At which order in the interaction does each density-matrix bound fail? Carbonyl cyanide (C₃N₂O), (6e, 6o)

The model geometry is planar C2v, with these bond lengths in Å: C1–N1, C3–N2 1.14; C1–C2, C2–C3 1.46; C2–O 1.19. Angles: N1–C1–C2 180°, C2–C3–N2 180°, C3–C2–C1 108°. H is the Coulomb Hamiltonian of 6 electrons in the 6 active orbitals of a ¹A₁ CASSCF/def2-SVP solution, with 17 inner orbitals (10 a₁, 7 b₂) kept full. The orbitals listed are the canonical Hartree–Fock orbitals of this H. This finite model is defined by its integrals in double precision, and its lower bounds say nothing about the continuum.

Orbitals (C2v labels; main atomic weights):
1 (b₁): π(C–C, C–O); O 2p 38%, C2 2p 37%
2 (a₂): π(C–N); N 2p 52%, C1/C3 2p 48%
3 (b₁): π(C–N, C–O); N 2p 40%, C1/C3 2p 33%
4 (b₁): π*(C2–O); C2 2p 31%, O 2p 29%, N 2p 29%
5 (a₂): π*(C–N); C1/C3 2p 52%, N 2p 48%
6 (b₁): π*(C–N, C–C, C–O); C1/C3 2p 39%, C2 2p 27%, N 2p 24%

The determinant Φ with occupations |222000⟩ lies at −297.0597 hartree. E is H's lowest singlet eigenvalue, in millihartree (mEh) from there, and −E will be called the correlation energy. Now let F be Φ's Fock operator and H(λ) = F + λ(H − F), with integrals again in double precision. E(λ) is its lowest singlet eigenvalue minus ⟨Φ|H(λ)|Φ⟩. How do the lower bounds on E(λ)/λ² depend on λ?

Energy bounds are rounded outwards (lower ones down, upper ones up). The gaps and percentages that follow come from the printed numbers, and are rounded up where marked ≤.

⟨H⟩ is linear in the one- and two-electron density matrices (the moments), so its minimum under conditions that every state obeys is a lower bound, here certified in interval arithmetic. The minimizing moments are called the optimum. With annihilators a, occupations n = a†a and their total N, ⟨B†B⟩ ≥ 0 for any linear combination B of monomials aa (D), a†a† (Q) or a†a (G). For aaa (T1) or a†aa (T2), the three-electron terms cancel in ⟨B†B + BB†⟩ ≥ 0. The moments are spin-invariant, and obey the sum rules ⟨X(N − 6)⟩ = ⟨XS_z⟩ = 0 for X = 1 or a†a.

The orbital energies are −667, −538, −528, 59, 261, 398 mEh. As λ → 0, E/λ² tends to the MP2 energy. In it, moving electrons i,j → a,b gives −c(x² + y² − xy)/Δ, with the repulsion integrals x = (i,a|j,b) and y = (i,b|j,a), the rise Δ in orbital energies, and c = 1, 2 or 4 orderings of the indices. The largest terms are:
1,1 → 4,4: (1,4|1,4) = 100, so −100²/1452 = −6.9
2,3 → 5,6: (2,5|3,6) = −57 and (2,6|3,5) = −50, so −4×(57² + 50² − 57×50)/1725 = −6.7
1,3 → 4,6: (1,4|3,6) = 59 and (1,6|3,4) = 41, so −4×(59² + 41² − 59×41)/1652 = −6.6
2,3 → 4,5: (2,4|3,5) = 44 and (2,5|3,4) = 47, so −4×(44² + 47² − 44×47)/1386 = −6.0
3,3 → 4,4: (3,4|3,4) = 74, so −74²/1174 = −4.7
2,2 → 5,5: (2,5|2,5) = 84, so −84²/1598 = −4.4
1,1 → 4,6: (1,4|1,6) = 50, so −2×50²/1791 = −2.8
From unrounded integrals, all terms add up to −54.52 (uncertified).

Bounds on E/λ², from above by the numerically exact full-CI state Ψ, with each gap as a share of that correlation energy. Pauli caps each spin orbital at one electron, and – was not solved. At λ = 2, the lowest state is no longer one that resembles Φ.
λ | weight of Φ | upper | D+Pauli | DQ | DG | DQG | DQG+T1 | DQG+T1+T2
1/32 | 0.99996 | −55.2991 | −33382 (60266%) | −138.8 (151%) | −56.554 (2.3%) | −56.383 (2.0%) | −55.3527 (0.097%) | –
1/16 | 0.99985 | −56.0955 | −16773 (29801%) | −138.8 (147%) | −57.364 (2.3%) | −57.196 (2.0%) | −56.1469 (0.092%) | –
1/8 | 0.9994 | −57.7576 | −8465 (14556%) | −138.8 (140%) | −59.057 (2.2%) | −58.894 (2.0%) | −57.8053 (0.083%) | −57.7577 (≤ 0.00018%)
1/4 | 0.9972 | −61.3856 | −4307 (6916%) | −139.0 (126%) | −62.764 (2.2%) | −62.605 (2.0%) | −61.4343 (0.079%) | −61.3859 (0.00049%)
1/2 | 0.9853 | −70.1261 | −2223 (3070%) | −139.3 (99%) | −71.766 (2.3%) | −71.560 (2.0%) | −70.2225 (0.14%) | −70.1277 (0.0023%)
1 | 0.893 | −96.6883 | −1183 (1124%) | −147.1 (52%) | −99.53 (2.9%) | −98.86 (2.2%) | −96.980 (0.30%) | −96.7080 (0.020%)
2 | 0.000 | −226.1605 | −725 (221%) | −589 (160%) | −231.45 (2.3%) | −229.18 (1.3%) | −226.3357 (0.077%) | −226.2832 (0.054%)
−1/2 | 0.9941 | −44.5176 | −2541 (5608%) | −161.6 (263%) | −45.645 (2.5%) | −45.398 (2.0%) | −44.6195 (0.23%) | −44.5181 (0.0011%)
−1 | 0.983 | −37.6131 | −1459 (3779%) | −324 (761%) | −38.724 (3.0%) | −38.408 (2.1%) | −37.7652 (0.40%) | −37.6154 (0.0061%)
seconds at λ = 1 | – | – | 0.03 | 0.05 | 0.07 | 0.08 | 0.1 | 0.6

If a gap in E goes as λᵖ, then doubling λ multiplies the gap in E/λ² by 2ᵖ⁻².
conditions | λ | p
D+Pauli | 1/32 to 1/16 | 2 + log₂(16716.9045/33326.7009) = 1.0
DQ | 1/32 to 1/16 | 2 + log₂(82.7045/83.5009) = 2.0
DG | 1/32 to 1/16 | 2 + log₂(1.2685/1.2549) = 2.0
DQG | 1/32 to 1/16 | 2 + log₂(1.1005/1.0839) = 2.0
DQG+T1 | 1/32 to 1/16 | 2 + log₂(0.0514/0.0536) = 1.9
DQG+T1+T2 | 1/2 to 1 | 2 + log₂(0.0197/0.0016) = 5.6
To judge by these couplings: D+Pauli fails already at first order; DQ, DG, DQG and DQG+T1 get the second-order (MP2) term wrong; DQG+T1+T2 has an error that falls much faster than λ².

An eigenvalue is the least value of a condition's mean square over B with coefficients of norm 1. These are uncertified, like the moments below (– if above −10⁻⁵).
λ | 1/8 | 1/4 | 1/2 | 1 | 2 | −1/2 | −1
G at the DQ optimum | −0.0081 | −0.032 | −0.12 | −0.57 | −2.0 | −0.086 | −0.96
T1 at the DQG optimum | −0.00004 | −0.00016 | −0.00078 | −0.0050 | −0.13 | −0.00040 | −0.0015
T2 at the DQG optimum | −0.00006 | −0.00028 | −0.0013 | −0.0086 | −0.16 | −0.00073 | −0.0026

At λ = 1/4, the DQ optimum violates G, for example on orbitals 2 [π(C–N)] and 3 [π(C–N, C–O)]. Take B₁ = a†₃↑a₂↓ and B₂ = a†₂↑a₃↓.
rounded mean of | Ψ | DQ
B₁†B₁ = n₂↓(1−n₃↑) = n₂↓ − n₂↓n₃↑ | 0.0007 | −0.0004
B₂†B₂ = (1−n₂↑)n₃↓ = n₃↓ − n₂↑n₃↓ | 0.0005 | −0.0004
B₁†B₂ = a†₂↓a₃↑a†₂↑a₃↓ = −a†₂↑a†₂↓a₃↓a₃↑ | −0.0004 | −0.0014
The last column's −0.0004 for B₁ is already impossible, and the cross term makes it worse. For B = B₁ + B₂, ⟨B†B⟩ = −0.0004 − 0.0004 − 2×0.0014 = −0.0036, against 0.0004 in Ψ.

At λ = 1/4, the DQG optimum violates T1, for example on orbitals 1 [π(C–C, C–O)], 2 [π(C–N)], 3 [π(C–N, C–O)], 4 [π*(C2–O)] and 5 [π*(C–N)]. Take B₁ = a₄↑a₃↑a₁↑ and B₂ = a₅↑a₃↑a₂↑ (braces are anticommutators).
rounded mean of | Ψ | DQG
{B₁†, B₁} = n₁↑n₃↑n₄↑ + (1−n₁↑)(1−n₃↑)(1−n₄↑) = 1 − n₁↑ − n₃↑ − n₄↑ + n₁↑n₃↑ + n₁↑n₄↑ + n₃↑n₄↑ | 0.00023 | 0.00026
{B₂†, B₂} = n₂↑n₃↑n₅↑ + (1−n₂↑)(1−n₃↑)(1−n₅↑) | 0.00007 | 0.00001
{B₁†, B₂} = [n₃↑ + (1−n₃↑)]a†₁↑a†₄↑a₅↑a₂↑ = a†₁↑a†₄↑a₅↑a₂↑ | 0.00012 | 0.00014
In the last column the cross term's size exceeds the Cauchy–Schwarz limit √(0.00026×0.00001) = 0.00005. For B = B₁ − 2B₂, ⟨B†B + BB†⟩ = 0.00026 + 4×0.00001 − 4×0.00014 = −0.00026, against 0.00003 in Ψ.

At λ = 1/4, the DQG optimum violates T2, for example on orbitals 1 [π(C–C, C–O)], 3 [π(C–N, C–O)] and 4 [π*(C2–O)]. Take B₁ = a†₁↓a₄↑a₃↑ and B₂ = a†₁↓a₄↑a₁↑.
rounded mean of | Ψ | DQG
{B₁†, B₁} = (1−n₁↓)n₃↑n₄↑ + n₁↓(1−n₃↑)(1−n₄↑) = n₁↓ − n₁↓n₃↑ − n₁↓n₄↑ + n₃↑n₄↑ | 0.00085 | 0.00060
{B₂†, B₂} = n₁↑(1−n₁↓)n₄↑ + (1−n₁↑)n₁↓(1−n₄↑) | 0.00026 | 0.00007
{B₁†, B₂} = [(1−n₁↓)n₄↑ − n₁↓(1−n₄↑)]a†₃↑a₁↑ = −(n₁↓ − n₄↑)a†₃↑a₁↑ | −0.00036 | −0.00028
In the last column the cross term's size exceeds the Cauchy–Schwarz limit √(0.00060×0.00007) = 0.00020. For B = B₁ + 2B₂, ⟨B†B + BB†⟩ = 0.00060 + 4×0.00007 − 4×0.00028 = −0.00024, against 0.00045 in Ψ.

At λ = 2, the DQ optimum violates G, for example on orbitals 4 [π*(C2–O)] and 5 [π*(C–N)]. Take B₁ = a†₅↓a₄↓ and B₂ = a†₄↑a₅↑.
rounded mean of | Ψ | DQ
B₁†B₁ = n₄↓(1−n₅↓) = n₄↓ − n₄↓n₅↓ | 0.408 | −0.074
B₂†B₂ = (1−n₄↑)n₅↑ = n₅↑ − n₄↑n₅↑ | 0.268 | −0.074
B₁†B₂ = a†₄↓a₅↓a†₄↑a₅↑ = a†₄↑a†₄↓a₅↓a₅↑ | −0.089 | −0.539
The last column's −0.074 for B₁ is already impossible, and the cross term makes it worse. For B = B₁ + B₂, ⟨B†B⟩ = −0.074 − 0.074 − 2×0.539 = −1.226, against 0.498 in Ψ.

At λ = −1, the DG optimum violates Q, for example on orbitals 1 [π(C–C, C–O)], 3 [π(C–N, C–O)], 4 [π*(C2–O)] and 6 [π*(C–N, C–C, C–O)]. Take B₁ = a†₁↑a†₆↑, B₂ = a†₃↑a†₄↑ and B₃ = a†₁↑a†₄↑.
rounded mean of | Ψ | DG
B₁†B₁ = (1−n₁↑)(1−n₆↑) = 1 − n₁↑ − n₆↑ + n₁↑n₆↑ | 0.00434 | 0.00336
B₂†B₂ = (1−n₃↑)(1−n₄↑) = 1 − n₃↑ − n₄↑ + n₃↑n₄↑ | 0.00328 | 0.00235
B₃†B₃ = (1−n₁↑)(1−n₄↑) = 1 − n₁↑ − n₄↑ + n₁↑n₄↑ | 0.00138 | 0.00097
B₁†B₂ = a₆↑a₁↑a†₃↑a†₄↑ = a†₃↑a†₄↑a₆↑a₁↑ | −0.00223 | −0.00173
B₁†B₃ = −(1 − n₁↑)a†₄↑a₆↑ | −0.00153 | −0.00148
B₂†B₃ = −(1 − n₄↑)a†₁↑a₃↑ | −0.00029 | −0.00048
For B = B₁ + B₂ + B₃, the last column gives ⟨B†B⟩ = 0.00336 + 0.00235 + 0.00097 − 2×0.00173 − 2×0.00148 − 2×0.00048 = −0.00070, against 0.00090 in Ψ.

The DQ gap is 18 times the DG gap with repulsion (λ = 1), and 258 times it with attraction (λ = −1).